Metropolis dynamics of an Ising chain with second-neighbour coupling

Each site of an infinite chain has a spin + or −. A configuration's weight has a factor 1/3 for each pair of equal neighbours, 2/3 for each equal pair at distance 2 and 2 for each + spin. Each site flips at the rate min(1, new weight/old weight). Bound the generator's gap Δ in equilibrium.

All bounds are rounded outwards (lower ones down, upper ones up), and the certificate's g − Σa is rounded down. The percentage width comes from the printed bounds, as does the percentage after “at least”, which is rounded down.

Minus the generator is H = Σhᵢ, where hᵢ flips site i (the dot), and is a projector times the sum g of its two rates:
context | + → − | − → + | g
++·++ | 1 | 8/81 | 89/81
++·+− −+·++ | 1 | 2/9 | 11/9
++·−+ +−·++ | 1 | 8/9 | 17/9
++·−− +−·+− −+·−+ −−·++ | 1/2 | 1 | 3/2
+−·−+ | 1/8 | 1 | 9/8
+−·−− −−·−+ | 1/18 | 1 | 19/18
−+·+− | 1 | 1/2 | 3/2
−+·−− −−·+− | 2/9 | 1 | 11/9
−−·−− | 2/81 | 1 | 83/81

Path coupling gives Δ ≥ κ if a one-site difference between two copies always heals faster, by κ, than it spreads. It spreads to a neighbour at the difference of that neighbour's two flip rates. The worst contexts, one for each net rate:
context | healing rate | spreading rates at offsets −2,−1,1,2 | net
+−++·++−+ | 89/81 | 1/2, 1/2, 1/2, 1/2 | −73/81
+−++·+−+− | 11/9 | 1/2, 1/2, 7/8, 5/18 | −67/72
−++−·−++− | 9/8 | 5/18, 7/9, 7/9, 5/18 | −71/72
+++−·−++− | 9/8 | 1/2, 7/9, 7/9, 5/18 | −29/24
+++−·−+++ | 9/8 | 1/2, 7/9, 7/9, 1/2 | −103/72
So it fails.

On 2 free sites (in parentheses) between fixed ones, the slowest blocks of H are
++(++,+−,−+,−−)+− (and 1 more with this spectrum): [[324,−162,−162,0], [−36,198,0,−162], [−16,0,97,−81], [0,−144,−162,306]]/162, eigenvalues 0, 0.875, 1.98, 2.86
++(++,+−,−+,−−)−+ (and 1 more with this spectrum): [[144,−72,−72,0], [−64,100,0,−36], [−16,0,25,−9], [0,−72,−72,144]]/72, characteristic polynomial x(x − 2)(1296x² − 4842x + 2875), eigenvalues 0, 0.741, 2, 3.00
++(++,+−,−+,−−)−− (and 1 more with this spectrum): [[27,−9,−18,0], [−18,27,0,−9], [−4,0,5,−1], [0,−18,−18,36]]/18, characteristic polynomial x(72x³ − 380x² + 602x − 275), eigenvalues 0, 0.798, 1.76, 2.72
+−(++,+−,−+,−−)+− (and 1 more with this spectrum): [[144,−72,−72,0], [−36,45,0,−9], [−64,0,80,−16], [0,−72,−72,144]]/72, characteristic polynomial x(x − 2)(72x² − 269x + 175), eigenvalues 0, 0.839, 2, 2.90
−+(++,+−,−+,−−)+−: [[36,−18,−18,0], [−4,13,0,−9], [−4,0,13,−9], [0,−18,−18,36]]/18, eigenvalues 0, 13/18, 2, 49/18

On 3 free sites, the slowest blocks of H are
++(+++,++−,+−+,+−−,−++,−+−,−−+,−−−)++: [[1944,−648,−648,0,−648,0,0,0], [−64,1360,0,−648,0,−648,0,0], [−64,0,1360,−648,0,0,−648,0], [0,−576,−576,1476,0,0,0,−324], [−64,0,0,0,1360,−648,−648,0], [0,−144,0,0,−144,369,0,−81], [0,0,−576,0,−576,0,1476,−324], [0,0,0,−648,0,−648,−648,1944]]/648, eigenvalues 0, 0.675, 1.24, 2.22, 2.59, …
+−(+++,++−,+−+,+−−,−++,−+−,−−+,−−−)+− (and 1 more with this spectrum): [[216,−72,−72,0,−72,0,0,0], [−16,88,0,−36,0,−36,0,0], [−16,0,61,−36,0,0,−9,0], [0,−72,−72,148,0,0,0,−4], [−64,0,0,0,172,−72,−36,0], [0,−72,0,0,−36,112,0,−4], [0,0,−72,0,−72,0,160,−16], [0,0,0,−72,0,−72,−72,216]]/72, eigenvalues 0, 0.668, 1.22, 2.09, 2.28, …

A short certificate, checked exactly, is M = 0.5{h₁,h₂} + 0.5{h₂,h₃} + {h₁,h₃} + ΣᵢΣ_P aᵢ(P) g(P) Pᵢ ≥ 0, where h = Σg(P) P, with one projector P for each context:
context | g | a₁, a₂, a₃ | g − Σa
++·++ | 89/81 | 0.25, 0, 0.3 | 0.548
++·+−, −+·++ | 11/9 | 0.15, 0.35, 0.18 | 0.542
++·−+ | 17/9 | 0.27, 0.55, 0.52 | 0.548
++·−− | 3/2 | 0.44, 0.24, 0.28 | 0.54
+−·++ | 17/9 | 0.5, 0.55, 0.29 | 0.548
+−·+− | 3/2 | 0.13, 0.52, 0.31 | 0.54
+−·−+ | 9/8 | 0.05, 0.51, 0.02 | 0.545
+−·−− | 19/18 | 0.3, 0.3, −0.09 | 0.545
−+·+− | 3/2 | 0.29, 0.37, 0.3 | 0.54
−+·−+ | 3/2 | 0.3, 0.5, 0.16 | 0.54
−+·−− | 11/9 | 0.25, 0.25, 0.18 | 0.542
−−·++ | 3/2 | 0.3, 0.25, 0.41 | 0.54
−−·+− | 11/9 | 0.15, 0.25, 0.28 | 0.542
−−·−+ | 19/18 | −0.1, 0.3, 0.31 | 0.545
−−·−− | 83/81 | 0.8, −1.2, 0.88 | 0.544
The anticommutators have total weight 1 at each distance up to 2, as in H², and farther terms commute and have products ≥ 0. So the translates of M add up to at most H² − 0.54H, and Δ ≥ 0.54.

The transfer matrix on ++, +−, −+, −− is [[4,9,0,0], [0,0,12,3], [6,6,0,0], [0,0,18,2]]/9. From 729x⁴ − 486x³ − 576x² − 540x − 100 = 0 its top eigenvalue is 1.534, with left vector (1, 1.362, 1.635, 0.3460) and right (1, 1.090, 0.9081, 1.384). Unrounded, these give P(+++) = 0.0651, P(++−) = 0.1597, P(+−+) = 0.2417, P(+−−) = 0.0921, P(−++) = 0.1597, P(−+−) = 0.1740, P(−−+) = 0.0921, P(−−−) = 0.0156.

Upper bounds. A test function Σₓe^(ikx)uₓ gives Δ ≤ f/S, its Dirichlet form over its variance, per site. Below, [w] is 1 where the string w occurs and 0 elsewhere. For u = spin at k = 2π/3, f sums probability × rate × |change|² over one direction of each move that contributes: ++(−→+)++ 0.0553 × 8/81 × 4; ++(−→+)+− 0.0603 × 2/9 × 4; ++(−→+)−+ 0.0377 × 8/9 × 4; ++(−→+)−− 0.00638 × 1 × 4; −+(−→+)++ 0.0603 × 2/9 × 4; −+(−→+)+− 0.0657 × 1/2 × 4; −+(−→+)− 0.0480 × 1 × 4; −(−→+)− 0.0156 × 1 × 4; +−(−→+)++ 0.0377 × 8/9 × 4; +−(−→+)+− 0.0411 × 1 × 4; −−(−→+)+ 0.0133 × 1 × 4. S is the Fourier sum of the covariances at all distances, and both come from unrounded values. The best few distinct bounds from each length of string, with k the best multiple of π/2 or π/3 for each u:
u | mean | covariance at distance 0, 1, … | k | S | f | Δ ≤
spin | 0.117 | 0.986, −0.349, −0.0209 | 2π/3 | 1.528 | 1.026 | 0.672
[++] | 0.225 | 0.174, 0.0146, −0.0317 | 2π/3 | 0.215 | 0.241 | 1.13
[+−] | 0.334 | 0.222, −0.111, 0.0146 | 2π/3 | 0.351 | 0.344 | 0.981
[+−+] | 0.242 | 0.183, −0.0584, 0.0329 | π | 0.3458 | 0.2637 | 0.763
[−+−] | 0.174 | 0.144, −0.0303, 0.0354 | π | 0.2826 | 0.2699 | 0.956
[+−+−] | 0.126 | 0.110, −0.0159, 0.0317, −0.0159 | π | 0.23587 | 0.26421 | 1.13
Optimizing u on 3, 4, 5, 7, 9 sites (4, 8, 16, 64, 256 parameters, 0.5 s) gives Δ ≤ 0.6271, 0.6248, 0.6241, 0.6239, 0.6239 at k = 3π/4.

Lower bounds. Let εₘ be the least nonzero level of m consecutive terms with the worst fixed boundary. Terms more than 2 apart commute, so their products are ≥ 0, and ‖h‖ ≤ 17/9. Squaring the block and adding its translates, as Knabe did, then gives Δ ≥ (mεₘ − 2² × 17/9)/(m − 2), which no length below makes positive. More flexibly, a semidefinite program makes Σᵢⱼhᵢhⱼ/(m − |i − j|) − γΣhᵢ/m + Y⊗1 − 1⊗Y ≥ 0 on the block, where Y acts on the excited states of m − 1 terms, within each class of strings that they connect. Over all translates Y cancels and only distant products are missing, so H² ≥ γH and Δ ≥ γ.
m | largest matrix | εₘ ≥ | that boundary | unknowns in Y | γ | seconds
3 | 8 | 0.6675 | +−…+− | 96 | 0.577 | 0.08
4 | 16 | 0.6545 | −+…+− | 448 | 0.6183 | 0.2
5 | 32 | 0.6567 | −+…−− | 1920 | 0.6219 | 3
6 | 64 | 0.6583 | −−…−− | – | not run | 0.05
7 | 128 | 0.6465 | −+…+− | – | not run | 0.2
8 | 256 | 0.6442 | −+…+− | – | not run | 0.7

What mattered at m = 5. Each version of that inequality is limited by a worst block state (uncertified), whose products at distance 0, 1, … add up to about the best γ, in units of its energy. With Y = 0 it has 21, 29, <1, 29, 21% of its energy on successive terms, whereas Y forces equal shares.
version | % of its energy in the leading contexts | products by distance | γ
Y = 0 | +−·+−: 18, −+·−+: 18, −+·+−: 13, ++·−+: 12, the rest: 39 | 1.517, −0.866, −0.207, 0.004, ≈0 | 0.448
no products beyond distance 2 | +−·+−: 16, −+·−+: 16, −+·+−: 13, ++·−+: 12, the rest: 43 | 1.503, −0.883, −0.010 | 0.610
full | +−·+−: 16, −+·−+: 16, −+·+−: 14, ++·−+: 12, the rest: 42 | 1.507, −0.883, −0.007, 0.005, 0.001 | 0.6219

So 0.6219 ≤ Δ ≤ 0.6239, a width of 0.32% of the upper bound. The level ε₈ exceeds Δ by at least 3.2%.